Low levels of an algebraically screened charge, bounded by tangent power laws

In the continuum in three dimensions, H = −½∇² + V(r) in atomic units, with V(r) = −1/(r(1 + 0.002r)³). A level (n,ℓ) has n radial nodes and angular momentum ℓ. Bound (0,0), (0,1), (1,0), (0,2), (1,2), (0,4), (2,1), (1,3) and (3,0), with errors relative to each level's binding energy.

Bounds are rounded outwards (lower ones down, upper ones up). Errors and gaps come from the printed numbers.

Here V′ = 500000000(125 + r)/(r²(500 + r)⁴) is positive, and V″ = −2500000000(25000 + 250r + r²)/(r³(500 + r)⁵). If V is a convex function of h(r), each tangent c + a h lies below V and bounds every level from below, by min–max. Concavity gives upper bounds. Any contact radius t is valid. The tables round the best t, and give the tangent's a and c, the level in the potential a h, and the bound that results. Errors are measured from the middle of the node count's intervals, in the last table.

For h = −1/r, rV″ + 2V′ = −1500000000/(500 + r)⁵ is negative, so V is concave in h. Then a = 500000000(125 + t)/(500 + t)⁴ and c = 0.006/(1 + 0.002t)⁴. The Coulomb levels give E ≤ c − 0.5a²/N², with N = n + ℓ + 1. This is best where t³V′ = 500000000t(125 + t)/(500 + t)⁴ equals N².
level | N | t | a | c | level of a h | upper | error
(0,0) | 1 | 1 | 0.99997616 | 0.00595224 | −0.49997616 | −0.494023 | 0.0026%
(0,1) | 2 | 4 | 0.9996261 | 0.0058118 | −0.1249065 | −0.119094 | 0.020%
(1,0) | 2 | 4 | 0.9996261 | 0.0058118 | −0.1249065 | −0.119094 | 0.039%
(0,2) | 3 | 9 | 0.998168 | 0.0055868 | −0.0553522 | −0.049765 | 0.067%
(1,2) | 4 | 16.1 | 0.99440 | 0.005286 | −0.030901 | −0.02561 | 0.42%
(0,4) | 5 | 25 | 0.987243 | 0.0049362 | −0.0194930 | −0.014556 | 0.33%
(2,1) | 4 | 16.1 | 0.99440 | 0.005286 | −0.030901 | −0.02561 | 0.58%
(1,3) | 5 | 25 | 0.98724 | 0.004936 | −0.019493 | −0.01455 | 0.89%
(3,0) | 4 | 16.1 | 0.99440 | 0.005286 | −0.030901 | −0.02561 | 0.66%

From below, V ≥ −1/r gives E ≥ −0.5/N²: −0.5000 for (0,0), −0.1250 for (0,1), −0.1250 for (1,0), −0.0556 for (0,2), −0.0313 for (1,2), −0.0200 for (0,4), −0.0313 for (2,1), −0.0200 for (1,3) and −0.0313 for (3,0).

A validated node count gives the true levels. They are shown with the gap between the best bounds above, the uncertified mean radius, and the local power 1 + rV″/V′ there:
level | E between | envelope gap | ⟨r⟩ | power
(0,0) | −0.4940358 and −0.4940357 | 1.2% | 1.50 | −1.00
(0,1) | −0.1191177 and −0.1191176 | 5.0% | 5.00 | −1.00
(1,0) | −0.1191408 and −0.1191407 | 5.0% | 6.00 | −1.00
(0,2) | −0.0497982 and −0.0497981 | 12% | 10.5 | −1.00
(1,2) | −0.0257182 and −0.0257181 | 22% | 21.1 | −1.02
(0,4) | −0.0146040 and −0.0146039 | 37% | 27.9 | −1.03
(2,1) | −0.0257593 and −0.0257592 | 22% | 23.2 | −1.02
(1,3) | −0.0146802 and −0.0146801 | 37% | 32.0 | −1.04
(3,0) | −0.0257799 and −0.0257798 | 22% | 24.2 | −1.02

Of the eight steps between these levels in order of energy, the envelopes prove (0,0) < (1,0), (0,1) < (0,2), (0,2) < (3,0) and (1,2) < (1,3). Concavity in −1/r itself (Baumgartner–Grosse–Martin) puts (1,0) below (0,1), (2,1) below (1,2), (1,3) below (0,4) and (3,0) below (2,1), in fact by 0.000023, 0.000041, 0.000076 and 0.000021.